Rydberg blockade on a gyroelongated hexagonal pyramid, at detuning Δ = 2

Among 13 atoms, the blockaded pairs are the path 1–2–…–12, 1–6, 1–7, 1–8, 1–13, 2–8, 2–9, 2–13, 3–9, 3–10, 3–13, 4–10, 4–11, 4–13, 5–11, 5–12, 5–13, 6–12, 6–13, 7–12. No such pair may be doubly excited. In units of half the Rabi frequency, H = −Σ σˣᵢ − Δk on the allowed configurations, where k counts excited atoms and Δ = 2. Bound the lowest energy E₀.

Bounds, including those on Hψ/ψ, ⟨k⟩ and the cliques' levels, are rounded outwards (lower ones down, upper ones up). Widths come from the printed bounds.

Keeping the blockade only inside the cliques {1,2,13}, {3,9,10}, {4,5,11}, {6,7,12}, {8} enlarges the space, which can only lower the energy. Each clique is then a superatom whose drive grows as √size, with lowest level −(2 + √(4 + 4×3))/2 = −3 and −(2 + √(4 + 4×1))/2 > −2.415, so E₀ ≥ −4×3 − 2.415 = −14.415.

Off-diagonal elements are ≤ 0, so E₀ ≥ min Hψ/ψ for any ψ > 0 (Barta). The N(k) configurations with k excitations leave at most F(k) atoms free to be excited. Take ψ = 0.94ᵏ. Then Hψ/ψ (last column) is lowest for an excited set that leaves the most free:
k | N | such a set | its free atoms | F | −k/0.94 − 2k − 0.94F ≥
0 | 1 | {} | {1…13} | 13 | −12.22
1 | 13 | {7} | {2,3,4,5,9,10,11,13} | 8 | −10.59
2 | 48 | {1,9} | {4,5,11,12} | 4 | −9.89
3 | 49 | {1,4,9} | {12} | 1 | −10.14
4 | 5 | {1,4,9,12} | {} | 0 | −12.26
So this ψ gives E₀ ≥ −12.26. From above, ψ = 1ᵏ weights the rows by N×1ᵏ ≈ 1, 13, 48, 49, 5. The unrounded weights give ⟨k⟩ ≥ 2.379, so E₀ ≤ −(2 + 2/1)⟨k⟩ ≤ −9.51.

Now let ψ be any function of k. Barta gives E₀ ≥ −10.46 if every ratio r(k) = ψ(k+1)/ψ(k) has F(k)r(k) ≤ 10.46 − 2k − k/r(k−1). Rounding each down:
  r(0) = 10.46/13 → 0.804
  r(1) = (10.46 − 2 − 1/0.804)/8 → 0.902
  r(2) = (10.46 − 4 − 2/0.902)/4 → 1.06
  r(3) = (10.46 − 6 − 3/1.06)/1 → 1.629
and finally 10.46 − 8 − 4/1.629 ≈ 0.0045 ≥ 0. This is a tridiagonal eigenproblem with squared off-diagonals (k+1)F(k) = 13, 16, 12, 4. Rayleigh's upper bound replaces F(k) by its mean (k+1)N(k+1)/N(k), giving 13, 2²×48/13 ≈ 14.8, 3²×49/48 ≈ 9.19, 4²×5/49 ≈ 1.63.

Barta's and Rayleigh's bounds, each optimized separately, with parameters counted after symmetry and widths relative to the 1.9631 that driving provably gains below −8:
  ψ(k), from the two tridiagonal eigenvalues (4 parameters): [−10.4578, −9.6927], 39%
  a factor per excited atom (3 parameters): [−12.2180, −9.6172], 132%
  × a function of k (6 parameters): [−10.4578, −9.7709], 35%
  × a factor per free atom (9 parameters): [−10.1969, −9.9124], 14%
  × second-neighbour pair factors (12 parameters): [−10.1549, −9.9256], 12%
  eigenvector (all 116 configurations): [−9.9632, −9.9631]

Elsewhere ψ(k) gives [−2.62, −2.56] at Δ = −4, [−6.15, −5.80] at Δ = 0 and [−80.21, −80.08] at Δ = 20. For large Δ the ends approach −4Δ − 4/Δ and −4Δ − 1.63/Δ.